Classical spins with Kitaev and single-ion terms on the fcc lattice, with J₁, K₁, J₃ and A

The infinite fcc lattice consists of the integer points (x, y, z) with x + y + z even, with metric R² = x² + y² + z². Each site has a classical unit vector S in three dimensions, and each pair of class 1 has the energy J₁ S·S′ + K₁ S_γS′_γ and each pair of class 3 has the energy J₃ S·S′. For the separation (x, y, z) from S to S′, n is the shortest integer vector along it, and γ is the axis on which n vanishes. Each site adds A S_z².

class | R² | example | pairs per site
1 | 2 | (0,0,0) to (1,1,0) | 6
3 | 6 | (0,0,0) to (2,1,1) | 12

Bound the ground-state energy per site, E₀, for (J₁, K₁, J₃, A) = (4, 1, −1, 3), (1, −4, 2, 3), (5, −6, −2, 3) and (3, 5, 1, −1).

Decimal bounds are rounded outwards (lower ones down, upper ones up). Gaps come from the printed bounds.

The Luttinger–Tisza method relaxes |S| = 1 on every site to ⟨|S|²⟩ = 1 on average. The energy is then a quadratic form in Fourier modes, so E₀ ≥ min λ(k), where λ is the lowest eigenvalue of Λ = ½ Σ M e^(ik·r), summed over the separations r, with M the matrix of a bond S·MS′ (and twice the single-ion matrix at r = 0). Here k·r = ux + vy + wz. The nonzero upper entries are
Λ(x,x) = 2J₁(cos u cos v + cos u cos w + cos v cos w) + 2K₁ cos v cos w + 4J₃(cos 2u cos v cos w + cos u cos 2v cos w + cos u cos v cos 2w)
Λ(y,y) = 2J₁(cos u cos v + cos u cos w + cos v cos w) + 2K₁ cos u cos w + 4J₃(cos 2u cos v cos w + cos u cos 2v cos w + cos u cos v cos 2w)
Λ(z,z) = 2J₁(cos u cos v + cos u cos w + cos v cos w) + 2K₁ cos u cos v + 4J₃(cos 2u cos v cos w + cos u cos 2v cos w + cos u cos v cos 2w) + A

Symmetric points of the zone, with some exact eigenvalues, are:
k₁ = (0°, 0°, 0°): 6J₁ + 2K₁ + 12J₃ (×2), 6J₁ + 2K₁ + 12J₃ + A
k₂ = (180°, 0°, 0°): −2J₁ − 2K₁ − 4J₃, A − 2J₁ − 2K₁ − 4J₃, 2K₁ − 2J₁ − 4J₃
k₃ = (0°, 0°, 180°): −2J₁ − 2K₁ − 4J₃ (×2), 2K₁ + A − 2J₁ − 4J₃
k₄ = (180°, 0°, 90°): 4J₃ + A − 2J₁ − 2K₁, 4J₃ − 2J₁ (×2)
k₅ = (90°, 90°, 90°): 0 (×2), A

For (4, 1, −1, 3), the largest singular value of M is 5 in class 1 and 1 in class 3, and the single-ion term is at least 0, so term by term E₀ ≥ −6·5 − 12·1 = −42.
In floating point, λ = 14, −6, −6, −12, 0 at the symmetric points. The least found is −14, at k = (180°, 90°, 0°). A grid of N steps along each reciprocal period misses at most B(2π/N)²/8, where B sums bounds on Λ's second derivatives in those phases. With B = 93, the grids N = 8, 64, 8192 (refined only where needed, in interval arithmetic) each have the least λ = −14, and so prove E₀ ≥ −21.2, −14.12, −14.0001, in 0.5 s.
Collinear spins, optimized in the 32-site cell with periods (4,0,0), (0,4,0), (0,0,4) (directions not listed), have energies per site, coupling by coupling, of (−8, −2, −4, 0) and E = −14. So −14.0001 ≤ E₀ ≤ −14. Relative to the size of the upper bound, the gaps were 200% (terms) and 0.00071% (Luttinger–Tisza, all from the grid and rounding).

For (1, −4, 2, 3), the largest singular value of M is 3 in class 1 and 2 in class 3, and the single-ion term is at least 0, so term by term E₀ ≥ −6·3 − 12·2 = −42.
Here λ = 22, −18, −15, 6, 0 at the symmetric points. The least found is −81/4, at k = (128.7°, 0°, 0°). With B = 123, the grids N = 8, 64, 8192 have the least λ = −20.1421, −20.2486, −20.2500, and so prove E₀ ≥ −29.7, −20.40, −20.2501, in 0.4 s. The eigenvector there is linearly polarized.
Noncoplanar spins, optimized in the 27-site cell with periods (3,3,0), (3,0,3), (0,3,3) (directions not listed), have energies (0.04995, −7.53066, −10.85860, 0.32398) and E ≤ −18.0153. So −20.2501 ≤ E₀ ≤ −18.0153. The gaps were 133% (terms) and 12% (Luttinger–Tisza).

For (5, −6, −2, 3), the largest singular value of M is 5 in class 1 and 2 in class 3, and the single-ion term is at least 0, so term by term E₀ ≥ −6·5 − 12·2 = −54.
Here λ = −6, −14, −11, −18, 0 at the symmetric points. The least found is −81/4, at k = (180°, 68°, 0°). With B = 141, the grids N = 8, 64, 8192 have the least λ = −19.1421, −20.2491, −20.2500, and so prove E₀ ≥ −30.1, −20.42, −20.2501, in 0.9 s. The eigenvector there is linearly polarized.
Coplanar spins, optimized in the 8-site cell with periods (2,0,0), (0,2,0), (1,1,4) (directions not listed), have energies (−10, −8.48528, 0, 0) and E ≤ −18.4852. So −20.2501 ≤ E₀ ≤ −18.4852. The gaps were 192% (terms) and 9.5% (Luttinger–Tisza).

For (3, 5, 1, −1), the largest singular value of M is 8 in class 1 and 1 in class 3, and the single-ion term is at least −1, so term by term E₀ ≥ −6·8 − 12·1 − 1 = −61.
Here λ = 39, −21, −20, −13, −1 at the symmetric points. The least found is −21, at k₂. With B = 96, the grids N = 8, 64, 8192 each have the least λ = −21, and so prove E₀ ≥ −28.5, −21.12, −21.0001, in 0.2 s.
Collinear spins with periods (1,0,1), (1,0,−1), (0,2,0), pointing along [0,0,1] at (0,0,0); [0,0,−1] at (1,1,0), have energies (−6, −10, −4, −1) and E = −21. So −21.0001 ≤ E₀ ≤ −21. The gaps were 190% (terms) and 0.00048% (Luttinger–Tisza, all from the grid and rounding).